Free energy of the Ising antiferromagnet on the bow-tie lattice with two types of bond

The infinite bow-tie lattice has sites A and B in each cell (x,y). With a bare letter meaning cell 0, the bonds of type 1 are the translates of A–A(1,0), A–B and A–B(−1,0); those of type 2 are the translates of A–B(0,−1) and A–B(−1,−1). Each site has a spin + or −, and δᵢⱼ is 1 for equal spins and 0 otherwise. The Boltzmann weight has a factor (3/4)^δᵢⱼ for each bond of type 1 and (1/6)^δᵢⱼ for each bond of type 2. Up to a shift of the energy's zero, that is H = −ΣJσᵢσⱼ with βJ₁ = −0.144 and βJ₂ = −0.896. Z sums these weights on a box of N sites with free boundaries. Bound p = lim (ln Z)/N, which is −βf per site.

Bounds are rounded outwards (lower ones down, upper ones up). Gaps and percentages come from the printed numbers, unless stated otherwise.

Give the states +, − independent probabilities (30/31, 1/31) on A; (1/47, 46/47) on B. By Gibbs–Bogoliubov, p is at least any state's entropy plus its mean log weight, here 0.12274 + 0.52094 ln(3/4) + 0.05216 ln(1/6), so p ≥ −0.1206.

Order the sites by y, then x, then letter, and write the weight as a product of one factor W per site, which depends on that site and on a few earlier ones, its shield. Summing over the last site turns its W into a number R(shield), and so on backwards, so each site multiplies Z by between min R and max R. Moving a positive factor from some sites in one W to their translates in another leaves p unchanged, and can make R more even. Each site is numbered 0, and its shield 1, 2, … is the first k of its list, but always includes those before the semicolon, with which it interacts.
A: B(−1,0), A(−1,0), B(0,−1), B(−1,−1); B(1,−1), B(2,−1), B(−2,0), B(3,−1), B(−3,0), B(4,−1), B(−4,0), B(5,−1)
B: A; B(−1,0), B(1,−1), B(0,−1), B(−2,0), B(2,−1), B(3,−1), B(−3,0), B(4,−1), B(−4,0), B(5,−1), B(−5,0)
Shield states are listed up to reversing all spins.

With nothing moved, only the sites that interact with site 0 matter.
A: W = (3/4)^(δ₀₁ + δ₀₂) · (1/6)^(δ₀₃ + δ₀₄), so R(++++) = 1/64 + 1 = 65/64, R(+++−) = R(++−+) = 3/32 + 1/6 = 25/96, R(++−−) = 9/16 + 1/36 = 85/144, R(+−++) = R(+−−−) = 1/48 + 3/4 = 37/48, R(+−+−) = R(+−−+) = 2×1/8 = 1/4.
B: W = (3/4)^δ₀₁, and R = 3/4 + 1 = 7/4 always.
Hence 1/4 × 7/4 ≤ e^(2p) ≤ 65/64 × 7/4, and −0.414 ≤ p ≤ 0.288.

At k = 1, move factors from 2,4 of A to 0,3 of A.
A: W = (3/4)^(δ₀₁ + δ₀₂ − δ₀₃ + δ₂₄) · (1/6)^(δ₀₃ + δ₀₄), so R(++++) = 49/64, R(+++−) = R(+−−+) = 7/24, R(++−+) = 91/384, R(++−−) = 259/432, R(+−++) = 1/36 + 3/4 = 7/9, R(+−+−) = 1/8 + 3/32 = 7/32, R(+−−−) = 7/12.
B: W = (3/4)^δ₀₁, and R = 3/4 + 1 = 7/4 always.
Hence 7/32 × 7/4 ≤ e^(2p) ≤ 7/9 × 7/4, and −0.481 ≤ p ≤ 0.155.

At k = 2, move factors from 2,4 of A to 0,3 of A and 3,4 of A to 0,2 of B.
A: W = (3/4)^(δ₀₁ + δ₀₂ − δ₀₃ + δ₂₄) · (1/6)^(δ₀₃ + δ₀₄) · (3/8)^δ₃₄, so R(++++) = 3/512 + 9/32 = 147/512, R(+++−) = R(+−++) = R(+−−+) = 1/8 + 1/6 = 7/24, R(++−+) = 9/128 + 1/6 = 91/384, R(++−−) = 27/128 + 1/72 = 259/1152, R(+−+−) = R(+−−−) = 1/8 + 3/32 = 7/32.
B: W = (3/4)^δ₀₁ · (8/3)^δ₀₂, so R(++) = 2 + 1 = 3, R(+−) = 3/4 + 8/3 = 41/12.
Hence 7/32 × 3 ≤ e^(2p) ≤ 7/24 × 41/12, and −0.211 ≤ p ≤ −0.001.

At k = 4, move factors from 2,4 of A to 0,3 of A; 1,3 of A to 0,3 of B; 1,4 of A to 0,4 of B; 3,4 of A to 0,2 of B; 1,2 of B to 0,1 of A and 2,3 of A to 1,3 of B.
A: W = (3/4)^(δ₀₁ + δ₀₂) · (1/6)^(δ₀₃ + δ₀₄) · (9/8)^(δ₀₃ − δ₂₄) · (6/7)^δ₁₃ · (11/13)^δ₁₄ · (6/17)^δ₃₄ · (13/14)^δ₀₁ · (10/11)^δ₂₃, so R(++++) = 0.00338 + 0.20685 ≈ 0.2102, R(+++−) = 0.2062, R(++−+) = 0.2065, R(++−−) = 0.1954, R(+−++) = 0.1976, R(+−+−) = 0.0995 + 0.0952 = 0.1947, R(+−−+) = 0.1975, R(+−−−) = 0.2053.
B: W = (3/4)^δ₀₁ · (7/6)^δ₀₃ · (13/11)^δ₀₄ · (17/6)^δ₀₂ · (14/13)^δ₁₂ · (11/10)^δ₁₃, so R(++++) = 4.655, R(+++−) = 4.337, R(++−+) = 3.961, R(++−−) = 2.288 + 1.485 = 3.773, R(+−++) = 4.254, R(+−+−) = 4.646, R(+−−+) = 4.192, R(+−−−) = 0.750 + 3.907 = 4.657.
Hence, rounding outwards, 0.1947 × 3.773 ≤ e^(2p) ≤ 0.2103 × 4.657, and −0.155 ≤ p ≤ −0.010.

Next, arbitrary moved factors are optimized for each side separately, the lower one by a local search. The upper bound is then the Markov entropy decomposition, which replaces the entropy per site by that of a site given its shield. Gaps are relative to Δ = p + 0.4185, the gain over uniformly random states, which is 0.350 at the midpoint of the best bounds.
k | shield states | p ≥ | p ≤ | gap/Δ | time
1 | 9 | −0.108 | 0.109 | 62% | 0.3 s
2 | 10 | −0.096 | −0.010 | 25% | 0.2 s
3 | 12 | −0.095 | −0.030 | 19% | 0.3 s
4 | 16 | −0.089 | −0.045 | 13% | 0.3 s
6 | 64 | −0.077 | −0.057 | 5.7% | 0.4 s
8 | 256 | −0.074 | −0.062 | 3.4% | 1 s
10 | 1,024 | −0.0725 | −0.0655 | 2.0% | 9 s
12 | 4,096 | −0.0709 | −0.0669 | 1.1% | 42 s

Adding B(−1,0) for B at k = 2 divides the gap by 2.5, while adding B(1,−1) for B at k = 3 removes 24% of it. The Bethe approximation, −0.0461, lies 5.9% of Δ above the best upper bound. At k = 8, the upper bound is 0.288 with nothing moved, no better with one-site factors, −0.060 with pairs, no better with triples and −0.062 with four-site factors, as with all factors. Leaving one site that doesn't interact with site 0 out of a k = 8 shield raises the unrounded upper bound by these shares of Δ: for A, B(1,−1) 1.1%, B(2,−1) 0.0043%, B(−2,0) under 0.001%, B(3,−1) under 0.001%; for B, B(−1,0) 20%, B(1,−1) 6.6%, B(0,−1) 4.4%, B(−2,0) 0.0087%, B(2,−1) 2.0%, B(3,−1) 1.5%, B(−3,0) under 0.001%.

The local distribution that attains the k = 12 upper bound has, uncertified, ⟨δᵢⱼ⟩ = 0.455 on type 1 and ⟨δᵢⱼ⟩ = 0.137 on type 2, against 0.347 and 0.052 in the product state. With the weight (1/6)^(δᵢⱼ) changed to w^(δᵢⱼ), w = 5/36 gives p ≤ −0.0889 and w = 1/5 gives p ≤ −0.0388. As p is convex in ln w, with slope ⟨δᵢⱼ⟩ on type 2, chords to p ≥ −0.0709 prove 0.098 ≤ ⟨δᵢⱼ⟩ ≤ 0.177, averaged over bonds of type 2.